Ground-state phase diagram of the hard-core lattice gas on the stretched diamond lattice

The infinite stretched diamond lattice has sites (0,0,0), (1,1,1), repeated with periods (2,2,0), (2,−2,0) and (2,0,2), with metric R² = x² + y² + 3z². Each site has an occupation n = 0 or 1, and H = Σ V nᵢnⱼ − Σ μ nᵢ, counting each pair once, with couplings labelled by symmetry class. No two particles may form a pair of class 1 or 2.

class | R² | example | pairs per site
1 | 5 | (0,0,0) to (1,1,1) | 2
2 | 8 | (0,0,0) to (2,2,0) | 2
3 | 13 | (0,0,0) to (−3,1,1) | 4
4 | 16 | (0,0,0) to (2,0,2), Δz = ±2 | 4
4′ | 16 | (0,0,0) to (4,0,0), Δz = 0 | 2

Bound the ground-state energy per site, E₀, for all real V₃, V₄, V₄′ and μ.

With spatial averages θ = ⟨n⟩ and P = ⟨nᵢnⱼ⟩, the energy per site is E = −μθ + 4V₃P₃ + 4V₄P₄ + 2V₄′P₄′. An inequality that holds in every state of a small cluster can be averaged over all the cluster's symmetry images. That makes it a linear constraint on these moments in any configuration, periodic or not. Below, a, b, c, … are the values on a cluster's sites, in order, and brackets give the classes of their pairs.

On the triangle a (0,0,0), b (2,2,0), c (3,−1,1) [ab excluded; ac, bc in class 3], the integer N = a+b−c has ⟨N⟩ = θ and ⟨N²⟩ = 3θ − 4P₃, so N(N−1) ≥ 0 gives L₁ = θ − 2P₃ ≥ 0.
On the triangle a (0,0,0), b (4,0,0), c (1,1,1) [ac excluded; bc in 3; ab in 4′], (a−b+c)(a−b+c−1) ≥ 0 gives L₂ = θ − P₃ − P₄′ ≥ 0.
On (2,−2,0), (0,0,0), (2,0,2) [ab excluded; ac, bc in 4], (a+b−c)(a+b−c−1) ≥ 0 gives L₃ = θ − 2P₄ ≥ 0.
On a (1,−1,−1), b (0,0,0), c (4,0,0), d (1,1,1) [ab, bd excluded; ac, cd in 3; ad in 4; bc in 4′], N = a+b−c+d has ⟨N⟩ = 2θ and ⟨N²⟩ = 4θ − 4P₃ + 2P₄ − 2P₄′, so N(N−1) ≥ 0 gives L₄ = θ − 2P₃ + P₄ − P₄′ ≥ 0.
On a (2,−2,0), b (0,0,0), c (4,0,0), d (2,2,0), e (2,0,2) [ab, ac, bd, cd excluded; ae, be, ce, de in 4; ad, bc in 4′], N = a+b+c+d−e has ⟨N⟩ = 3θ and ⟨N²⟩ = 5θ − 8P₄ + 4P₄′, so N(N−1) ≥ 0 gives L₅ = θ − 4P₄ + 2P₄′ ≥ 0.
On a (0,0,0), b (2,2,0), c (1,1,1), d (2,0,2), e (0,2,2) [ab, ac, bc, cd, ce, de excluded; ad, ae, bd, be in 4], N = a+b+c+d+e has ⟨N⟩ = 5θ and ⟨N²⟩ = 5θ + 8P₄, so (N−1)(N−2) ≥ 0 gives L₆ = 1 − 5θ + 4P₄ ≥ 0.
On a (2,−2,0), b (0,0,0), c (4,0,0), d (2,2,0), e (3,−1,1), f (1,1,1) [ab, ac, ae, bd, bf, cd, ce, df, ef excluded; af, be, cf, de in 3; ad, bc in 4′], N = a+b+c+d+e+f has ⟨N⟩ = 6θ and ⟨N²⟩ = 6θ + 8P₃ + 4P₄′, so (N−1)(N−2) ≥ 0 gives L₇ = 1 − 6θ + 4P₃ + 2P₄′ ≥ 0.
On a (2,−2,0), b (0,0,0), c (4,0,0), d (2,2,0), e (3,−1,1), f (1,1,1), g (2,0,2) [ab, ac, ae, bd, bf, cd, ce, df, ef, eg, fg excluded; af, be, cf, de in 3; ag, bg, cg, dg in 4; ad, bc in 4′], N = a+b+c+d+e+f+g has ⟨N⟩ = 7θ and ⟨N²⟩ = 7θ + 8P₃ + 8P₄ + 4P₄′, so (N−1)(N−2) ≥ 0 gives L₈ = 1 − 7θ + 4P₃ + 4P₄ + 2P₄′ ≥ 0.
On a (1,−1,−1), b (3,1,−1), c (2,−2,0), d (0,0,0), e (4,0,0), f (2,2,0), g (3,−1,1), k (1,1,1), add these lines, whose means follow the arrows:
  −(a + b + g + k) → −4θ
  ag + ak + bg + bk → 4P₄
  −(cf + de) → −2P₄′
Over 27 allowed states the least sum is −1, so L₉ = 1 − 4θ + 4P₄ − 2P₄′ ≥ 0.
On a (1,−1,−1), b (3,1,−1), c (2,−2,0), d (0,0,0), e (4,0,0), f (2,2,0), g (3,−1,1), k (1,1,1) [ab, ac, ad, be, bf, cd, ce, cg, df, dk, ef, eg, fk, gk excluded; ae, af, bc, bd, ck, dg, ek, fg in 3; ag, ak, bg, bk in 4; cf, de in 4′], N = a+b+c+d+e+f+g+k has ⟨N⟩ = 8θ and ⟨N²⟩ = 8θ + 16P₃ + 8P₄ + 4P₄′, so (N−1)(N−2) ≥ 0 gives L₁₀ = 1 − 8θ + 8P₃ + 4P₄ + 2P₄′ ≥ 0.

These, with the obvious P₃ ≥ 0, P₄ ≥ 0 and P₄′ ≥ 0, enclose a polytope with 13 vertices. As E is linear, its least value at a vertex bounds E₀ from below.

vertex | k with Lₖ = 0 | θ | P₃ | P₄ | P₄′ | E
I | 1, 2, 3, 4, 5 | 0 | 0 | 0 | 0 | 0
II | 2, 3, 7, 9, 10 | 1/4 | 0 | 1/8 | 1/4 | (2V₄ + 2V₄′ − μ)/4
III | 1, 2, 3, 4, 5, 6, 7, 9 | 1/3 | 1/6 | 1/6 | 1/6 | (2V₃ + 2V₄ + V₄′ − μ)/3
IV | 1, 5, 6, 7, 8 | 1/4 | 1/8 | 1/16 | 0 | (2V₃ + V₄ − μ)/4
V | 6, 7, 8, 9, 10 | 1/4 | 1/16 | 1/16 | 1/8 | (V₃ + V₄ + V₄′ − μ)/4
VI | 1, 4, 6, 8 | 1/5 | 1/10 | 0 | 0 | (2V₃ − μ)/5
VII | 5, 7, 8, 10 | 1/5 | 1/20 | 1/20 | 0 | (V₃ + V₄ − μ)/5
VIII | 4, 6, 8, 9, 10 | 1/5 | 1/20 | 0 | 1/10 | (V₃ + V₄′ − μ)/5
IX | 3, 5, 7, 10 | 1/5 | 0 | 1/10 | 1/10 | (2V₄ + V₄′ − μ)/5
X | 8, 10 | 1/6 | 1/24 | 0 | 0 | (V₃ − μ)/6
XI | 2, 4, 9, 10 | 1/6 | 0 | 0 | 1/6 | (2V₄′ − μ)/6
XII | 5, 10 | 1/7 | 0 | 1/28 | 0 | (V₄ − μ)/7
XIII | 10 | 1/8 | 0 | 0 | 0 | −μ/8

Periodic structures realize these:
I: the empty lattice.
II: particles only where y ≡ 0 mod 4 (4-site cell, space group C222).
III: particles only where y ≡ 0 mod 3 (6-site cell, space group Fddd).
IV: particles only at (0,0,0), (1,5,1), with periods (2,0,2), (4,4,0), (−2,4,2) (8-site cell, space group C2/c).
V: particles only where 3x + z ≡ 0 mod 8 (8-site cell, space group P2/c).
VI: particles only where 2x − y ≡ 0 mod 5 (10-site cell, space group I4₁/a).
VII: particles only where 2x + y − 2z ≡ 0, 9 mod 10 (10-site cell, space group P-1).
VIII: particles only where 2x + z ≡ 0 mod 5 (10-site cell, space group C2/c).
IX: particles only where y ≡ 0 mod 5 (10-site cell, space group Fddd).
X: particles only where 3x + 5y − z ≡ 0, 19 mod 24 (12-site cell, space group P-1).
XI: particles only where 3x − z ≡ 0 mod 12 (12-site cell, space group P2/c).
XII: particles only where 2x − y − 2z ≡ 0, 9 mod 14 (14-site cell, space group P-1).
XIII: particles only at (0,0,0), (3,3,1), with periods (2,4,−2), (−2,4,2), (6,0,2) (16-site cell, space group C2/c).

As all 13 are realized, the bound is always exact. A realized vertex is a ground state wherever no adjacent vertex (in brackets) is lower, for example:
XI: μ ≥ 2V₄′ (I), 6V₄ + 2V₄′ ≥ μ (II), 4V₃ + 4V₄ ≥ μ (III), 6V₃ ≥ 4V₄′ + μ (VIII), μ ≥ 8V₄′ (XIII).
XII: μ ≥ V₄ (I), 7V₃ + 2V₄ ≥ 2μ (VII), 9V₄ + 7V₄′ ≥ 2μ (IX), μ ≥ 8V₄ (XIII).
XIII: μ ≥ 0 (I), 4V₃ ≥ μ (X), 8V₄′ ≥ μ (XI), 8V₄ ≥ μ (XII).

The last table starts from the box in which each moment has its own range, and admits the Lₖ by cluster size. It counts the region's vertices and those that a structure realizes. The searches whose results were kept took 0.1 s, with candidate clusters and inequalities already listed.

inequalities | vertices | realized | relative volume
none | 16 | 1 | 13300
up to 3 sites | 9 | 1 | 621
up to 4 sites | 8 | 1 | 552
up to 5 sites | 9 | 4 | 1.94
up to 6 sites | 12 | 6 | 1.24
up to 7 sites | 10 | 6 | 1.16
up to 8 sites | 13 | 13 | 1.00